Squares of differential operators for a quartic dispersion

(a) On the line, with p = −i d/dx, let H = p⁴ + 3px²p − p² + 3x². Enclose E₀, the infimum of ⟨H⟩.
(b) As in (a), with H = p⁴ + 3px²p − p² + 4x².
(c) As in (a), with H = p⁴ + 3px²p − p² + 6x².

Bounds are rounded outwards (lower ones down, upper ones up). Gaps and percentages come from the rounded numbers as printed.

(a) H is real, so take ψ real. Products are reduced by parts: ∫fψψ′ = −½∫f′ψ², ∫fψ′ψ″ = −½∫f′ψ′² and ∫fψψ″ = ∫(½f″ψ² − fψ′²).

The squares
  ‖ψ″ + ψ‖² = ⟨p⁴ − 2p² + 1⟩
  3‖xψ′‖² = ⟨3px²p⟩
  ‖ψ′ + (5/3)xψ‖² = ⟨p² + (25/9)x² − 5/3⟩
  (2/9)‖xψ‖² = ⟨(2/9)x²⟩
add up to ⟨H − 2/3⟩, so E₀ ≥ 2/3 > 0.66.

Mixing xψ′ into the squares does better:
  ‖ψ″ + (27/16)xψ′ + (11/8)ψ‖² = ⟨p⁴ + (729/256)px²p − (71/16)p² − 55/128⟩
  (39/256)‖xψ′ + (14/39)ψ‖² = ⟨(39/256)px²p − 175/4992⟩
  (55/16)‖ψ′ + (51/55)xψ‖² = ⟨(55/16)p² + (2601/880)x² − 51/16⟩
  (39/880)‖xψ‖² = ⟨(39/880)x²⟩
These add up to ⟨H − 2279/624⟩, so E₀ ≥ 2279/624 > 3.65.

The state e^(−x²/2) has ⟨p⁴⟩ = 3/4, ⟨px²p⟩ = 3/4, ⟨p²⟩ = 1/2 and ⟨x²⟩ = 1/2, so E₀ ≤ 3/4 + 9/4 − 1/2 + 3/2 = 4.

So 3.65 ≤ E₀ ≤ 4.00, a gap of 13% of the height above the least value of H's Weyl symbol (2.64). Numerically (uncertified) E₀ ≈ 3.893. On the same scale the lower bounds 0.66 and 3.65 miss it by 122% and 9.2%, and the upper by 4.1%.

(b) The squares
  ‖ψ″ + ψ‖² = ⟨p⁴ − 2p² + 1⟩
  3‖xψ′‖² = ⟨3px²p⟩
  ‖ψ′ + 2xψ‖² = ⟨p² + 4x² − 2⟩
add up to ⟨H − 1⟩, so E₀ ≥ 1.

Mixing xψ′ into the squares does better:
  ‖ψ″ + (17/10)xψ′ + (7/5)ψ‖² = ⟨p⁴ + (289/100)px²p − (9/2)p² − 21/50⟩
  (11/100)‖xψ′ + (2/11)ψ‖² = ⟨(11/100)px²p − 9/550⟩
  (7/2)‖ψ′ + (37/35)xψ‖² = ⟨(7/2)p² + (1369/350)x² − 37/10⟩
  (31/350)‖xψ‖² = ⟨(31/350)x²⟩
These add up to ⟨H − 91/22⟩, so E₀ ≥ 91/22 > 4.136.

The state e^(−2x²/3) has ⟨p⁴⟩ = 4/3, ⟨px²p⟩ = 3/4, ⟨p²⟩ = 2/3 and ⟨x²⟩ = 3/8, so E₀ ≤ 4/3 + 9/4 − 2/3 + 3/2 = 53/12 < 4.417.

So 4.136 ≤ E₀ ≤ 4.417, a gap of 9.1% of the height above the least value of H's Weyl symbol (3.09). Numerically (uncertified) E₀ ≈ 4.3445. On the same scale the lower bounds 1.000 and 4.136 miss it by 108% and 6.7%, and the upper by 2.3%.

(c) The squares
  ‖ψ″ + (5/4)ψ‖² = ⟨p⁴ − (5/2)p² + 25/16⟩
  3‖xψ′‖² = ⟨3px²p⟩
  (3/2)‖ψ′ + 2xψ‖² = ⟨(3/2)p² + 6x² − 3⟩
add up to ⟨H − 23/16⟩, so E₀ ≥ 23/16 > 1.437.

Mixing xψ′ into the squares does better:
  ‖ψ″ + (17/10)xψ′ + (3/2)ψ‖² = ⟨p⁴ + (289/100)px²p − (47/10)p² − 3/10⟩
  (11/100)‖xψ′ + (5/11)ψ‖² = ⟨(11/100)px²p − 3/110⟩
  (37/10)‖ψ′ + (47/37)xψ‖² = ⟨(37/10)p² + (2209/370)x² − 47/10⟩
  (11/370)‖xψ‖² = ⟨(11/370)x²⟩
These add up to ⟨H − 553/110⟩, so E₀ ≥ 553/110 > 5.027.

The state e^(−3x²/4) has ⟨p⁴⟩ = 27/16, ⟨px²p⟩ = 3/4, ⟨p²⟩ = 3/4 and ⟨x²⟩ = 1/3, so E₀ ≤ 27/16 + 9/4 − 3/4 + 2 = 83/16 < 5.188.

So 5.027 ≤ E₀ ≤ 5.188, a gap of 4.1% of the height above the least value of H's Weyl symbol (3.89). Numerically (uncertified) E₀ ≈ 5.1398. On the same scale the lower bounds 1.437 and 5.027 miss it by 95% and 2.9%, and the upper by 1.2%.